Dicke model of 5 + 50 + 1 qubits with a direct dipole coupling

Qubits with Pauli matrices X, Y, Z form groups of N = 5, 50 and 1, and Σₛ sums over group s. They couple to an untruncated mode through q = a + a† and yₛ = ΣₛXᵢ/√Nₛ. In units of a's quantum,
H = a†a + 0.75Σ₁Zᵢ + Σ₂Zᵢ + 2Σ₃Zᵢ + 0.4qy₁ + 0.25qy₂ + 0.25qy₃ + 0.1y₁y₃.
Enclose the ground energy E over all spin sectors, and ⟨q²⟩.

Bounds and percentage ranges are rounded outwards (lower ends down, upper ends up), and product states' energies are rounded up. Gaps and percentage errors come from the printed numbers.

With |A|² = A†A, a†a = |a − a†|²/4 + q²/4 − 1/2, so the commuting coordinates x = (q, y₁, y₂, y₃) have the potential xᵀKx/4, with K = [1, 0.8, 0.5, 0.5; 0.8, 0, 0, 0.2; 0.5, 0, 0, 0; 0.5, 0.2, 0, 0]. The qubits' splittings are Δ = 1.5, 2, 4. If each group were an oscillator (Holstein–Primakoff), the squared frequencies would be the eigenvalues of diag(1, 1.5, 2, 4)(K + diag(0, 1.5, 2, 4)), so z⁴ − 23.25z³ + 128.55z² − 218.185z + 58.56 = 0 and z ≈ 0.328, 2.66, 4.18, 16.1. The unrounded roots estimate E as (Σ√z − 8.5)/2 − 55.75 ≈ −55.8713. A product state with ⟨X⟩ = 0, 0, 0, and each mode in its best Gaussian state, gives E ≤ −55.7500. Ritz's method on 1092 permutation-symmetric states about it gives E ≤ −55.8679, a gain of C ≈ 0.118.

From below, subtract |A|²/4 for one operator A on each mode and each qubit, as if the ground state were a Gaussian in x.
For a: A = (a − a†) + 0.849q + 0.35y₁ + 0.18y₂ + 0.101y₃. Its commutator leaves (0.849 − 1)/2 = −0.0755.
For a qubit of group 1: A = −icY + 1.247(X − y₁/√5) + (0.417q + 1.194y₁ − 0.022y₂ + 0.036y₃)/√5. Its own X has the weight 1.247 + (1.194 − 1.247)/5 = 1.2364, so c = 1.5/1.2364 ≈ 1.2132 makes the commutator supply 0.75Z. In the sum over the group, Σ(X − y/√N)² = N − y² and its cross terms cancel, so the group costs 5(c² + 1.247²)/4 ≤ 3.7836.
For a qubit of group 2: A = −icY + 1.415(X − y₂/√50) + (0.255q − 0.026y₁ + 1.403y₂ − 0.004y₃)/√50. Its own X has the weight 1.415 + (1.403 − 1.415)/50 = 1.41476, so c = 2/1.41476 ≈ 1.41367, and the cost is 50(c² + 1.415²)/4 ≤ 50.0086.
For the single qubit: A = −icY + 0.2q + 0.06y₁ − 0.006y₂ + 2.006y₃, with c = 4/2.006. Adding 2.01²(y₃² − 1)/4 = 0 makes its cost (c² + 2.01²)/4 ≤ 2.0041.
Let W's rows be the linear forms in x that end each A. What is left of K is
K + diag(0, 1.247², 1.415², 2.01²) − WᵀW = [0.000285, −0.000418, −0.000211, −0.000941; −0.000418, 0.002597, 0.000106, 0.001202; −0.000211, 0.000106, 0.000896, 0.00026; −0.000941, 0.001202, 0.00026, 0.004551].
That is positive semidefinite, with the nonzero pivots 2.9e-4, 0.0020, 7.2e-4, 0.0011, so E ≥ −0.0755 − 3.7836 − 50.0086 − 2.0041 = −55.8718.

With more digits, and with parts of W left out:
restriction | lower bound | gap/C | time
no x in the mode's A (adiabatic) | −56.252 | 3.3 | 20 ms
W diagonal | −57.001 | 9.6 | 20 ms
no q in the qubits' A | −56.077 | 1.8 | 20 ms
no y in the mode's A | −55.929 | 0.52 | 20 ms
no restriction | −55.8692 | 0.011 | 20 ms
The oscillator estimate is too low by 1.7% to 2.9% of C.

Re-optimized squares give H + 0.01q² ≥ −55.8549 and H − 0.01q² ≥ −55.8842. Subtracting E ≤ −55.8679 and dividing shows 1.3 ≤ ⟨q²⟩ ≤ 1.63 in the ground state, where a's vacuum has 1.

With one thing changed, and C taken afresh in each row:
change | product state's ⟨X⟩ | its energy | oscillator estimate | E | gap/C
mode–qubit couplings × 0.25 | 0, 0, 0 | −55.7500000 | −55.7577593 | [−55.7577522, −55.7577471] | 6.6e-4
× 0.5 | 0, 0, 0 | −55.750000 | −55.776449 | [−55.776375, −55.776337] | 0.0014
× 0.75 | 0, 0, 0 | −55.75000 | −55.81119 | [−55.81077, −55.81053] | 0.0040
× 1.5 | 0.754, 0.172, 0.469 | −56.106 | unstable | [−56.428, −56.295] | 0.70
× 2 | 0.964, 0.479, 0.876 | −60.532 | unstable | [−60.796, −60.615] | 2.2
each N × 4 | 0, 0, 0 | −223.00000 | −223.12132 | [−223.12077, −223.12038] | 0.0032
each N × 20 | 0, 0, 0 | −1115.00000 | −1115.12132 | [−1115.12123, −1115.12112] | 9.1e-4